Ground-state bootstrap of two planar rotors with dipole-like coupling

The angles φⱼ have period 2π, and nⱼ = −i ∂/∂φⱼ has no cut-off. H = n₁² + n₂² + V, with
  V = −2 cos 2φ₁ − 6 cos(φ₁ + φ₂) − 2 cos(φ₁ − φ₂) − 2 cos 2φ₂.
Bound the ground energy E₀ on both sides.

Bounds are rounded outwards (lower ones down, upper ones up). Gaps and growth factors come from the printed numbers.

The ground state is invariant under (φ₁, φ₂) → (−φ₁, −φ₂), (φ₁, φ₂) → (φ₁ + π, φ₂ + π) and (φ₁, φ₂) → (φ₂, φ₁). For an angle θ, write i[H, θ] = 2κm with [θ, m] = i, and V′ = i[m, V]. The stationarity of m sin tθ is the recursion 2κt⟨m cos tθ m⟩ = ⟨V′ sin tθ⟩ − ½κt³⟨cos tθ⟩. For instance, at t = 1:
  θ = 2φ₁: κ = 4, m = 0.5n₁, V′ = 2 sin 2φ₁ + 3 sin(φ₁ + φ₂) + sin(φ₁ − φ₂)
    ⟨m cos θ m⟩ = (2 − 4⟨cos 2φ₁⟩ + ⟨cos(φ₁ + φ₂)⟩ + 3⟨cos(φ₁ − φ₂)⟩ − 2⟨cos 4φ₁⟩ − 3⟨cos(3φ₁ + φ₂)⟩ − ⟨cos(3φ₁ − φ₂)⟩)/16
  θ = φ₁ + φ₂: κ = 2, m = 0.5n₁ + 0.5n₂, V′ = 2 sin 2φ₁ + 6 sin(φ₁ + φ₂) + 2 sin 2φ₂
    ⟨m cos θ m⟩ = 0.75 − 0.25⟨cos(φ₁ + φ₂)⟩ + 0.5⟨cos(φ₁ − φ₂)⟩ − 0.25⟨cos(3φ₁ + φ₂)⟩ − 0.75⟨cos(2φ₁ + 2φ₂)⟩ − 0.25⟨cos(φ₁ + 3φ₂)⟩
  θ = φ₁ − φ₂: κ = 2, m = 0.5n₁ − 0.5n₂, V′ = 2 sin 2φ₁ + 2 sin(φ₁ − φ₂) − 2 sin 2φ₂
    ⟨m cos θ m⟩ = 0.25 + 0.5⟨cos(φ₁ + φ₂)⟩ − 0.25⟨cos(φ₁ − φ₂)⟩ − 0.25⟨cos(3φ₁ − φ₂)⟩ − 0.25⟨cos(2φ₁ − 2φ₂)⟩ − 0.25⟨cos(φ₁ − 3φ₂)⟩

For a real periodic F, H is the local energy ε = (H exp F)/exp F plus a positive form in the operators ∂ⱼ − ∂ⱼF. Take
  F = 0.1 cos 2φ₁ + 1.3 cos(φ₁ + φ₂) + 0.9 cos(φ₁ − φ₂) + 0.1 cos 2φ₂
  ∂₁F = −0.2 sin 2φ₁ − 1.3 sin(φ₁ + φ₂) − 0.9 sin(φ₁ − φ₂)
  ∂₂F = −1.3 sin(φ₁ + φ₂) + 0.9 sin(φ₁ − φ₂) − 0.2 sin 2φ₂
  ε = −2.54 − 1.6 cos 2φ₁ − 3.76 cos(φ₁ + φ₂) − 0.72 cos(φ₁ − φ₂) − 1.6 cos 2φ₂ + 0.02 cos 4φ₁ + 0.26 cos(3φ₁ + φ₂) + 0.18 cos(3φ₁ − φ₂) + 1.69 cos(2φ₁ + 2φ₂) + 0.81 cos(2φ₁ − 2φ₂) + 0.26 cos(φ₁ + 3φ₂) + 0.18 cos(φ₁ − 3φ₂) + 0.02 cos 4φ₂
A sum of squares proves ε ≥ −7.32, so E₀ ≥ −7.32. With more harmonics,
  F = 0.1 cos 2φ₁ + 1.63 cos(φ₁ + φ₂) + 1.16 cos(φ₁ − φ₂) + 0.1 cos 2φ₂ − 0.09 cos(2φ₁ + 2φ₂) − 0.07 cos(2φ₁ − 2φ₂)
  ε = −4.0945 − 1.536 cos 2φ₁ − 2.6172 cos(φ₁ + φ₂) − 0.0072 cos(φ₁ − φ₂) − 1.536 cos 2φ₂ + 0.02 cos 4φ₁ + 0.326 cos(3φ₁ + φ₂) + 0.232 cos(3φ₁ − φ₂) + 1.9369 cos(2φ₁ + 2φ₂) + 0.7856 cos(2φ₁ − 2φ₂) + 0.326 cos(φ₁ + 3φ₂) + 0.232 cos(φ₁ − 3φ₂) + 0.02 cos 4φ₂ − 0.036 cos(4φ₁ + 2φ₂) − 0.028 cos(4φ₁ − 2φ₂) − 0.5868 cos(3φ₁ + 3φ₂) − 0.3248 cos(3φ₁ − 3φ₂) − 0.036 cos(2φ₁ + 4φ₂) − 0.028 cos(2φ₁ − 4φ₂) + 0.0324 cos(4φ₁ + 4φ₂) + 0.0196 cos(4φ₁ − 4φ₂)
Now ε ≥ −6.94, so E₀ ≥ −6.94.

At level L, an operator O combines products of up to L of V's exponentials, and of up to L − 1 with one nⱼ. Every state has ⟨O†O⟩ ≥ 0, and the ground state is stationary and has ⟨O†[H, O]⟩ ≥ 0 too. The least and greatest ⟨H⟩ that they allow bound E₀, by exactly checked semidefinite duals. The gap is from the lower bound to the best trial energy, relative to the zero-point energy, E₀ − min V ≈ 5.21.

L | operators | lower, from ⟨O†O⟩ alone | lower | upper | gap | seconds
1 | 11 | −7.25 | −7.17 | none | 0.072 | 0.1
2 | 43 | −6.822 | −6.7977 | −6.13 | 6.7×10⁻⁴ | 0.4
3 | 99 | −6.7986 | −6.794242 | −6.736 | 6.1×10⁻⁶ | 4

Trial states give E₀ ≤ −6.739 (a product state) and E₀ ≤ −6.794210 (all |nⱼ| ≤ 15). With constraints left out at level 2:

restriction | lower | distance from the best trial energy grows by
no exponential multiplies an nⱼ | −6.875 | ×23
only multiples of one term's angle | −6.8006 | ×1.8
no product of two exponentials | −6.811 | ×4.8
no new operator uses φ₁ + φ₂ | −6.8026 | ×2.4
no new operator uses φ₁ − φ₂ | −6.8027 | ×2.4

The constraints bound other means too. The last two columns are uncertified.

mean of | certified at level 2, with ⟨H⟩ ≤ the trial energy | an optimum of ⟨O†O⟩ ≥ 0 at level 1 | product state
cos(φ₁ − φ₂) | [0.7777, 0.7835] | 0.79 | 0.81
cos(φ₁ + φ₂) | [0.8323, 0.8343] | 0.84 | 0.81
cos 2φ₁ | [0.6504, 0.6553] | 0.66 | 0.66
n₁² | [1.181, 1.199] | 0.98 | 1.21
n₁n₂ | [0.175, 0.190] | 0.17 | 0 within 10⁻⁴

Second-order perturbation theory gives −11.00, which is provably too low. The harmonic approximation min V + ½Σω, with min V ≈ −12 and ω ≈ 4.90, 6.32, gives −6.39, which is provably too high.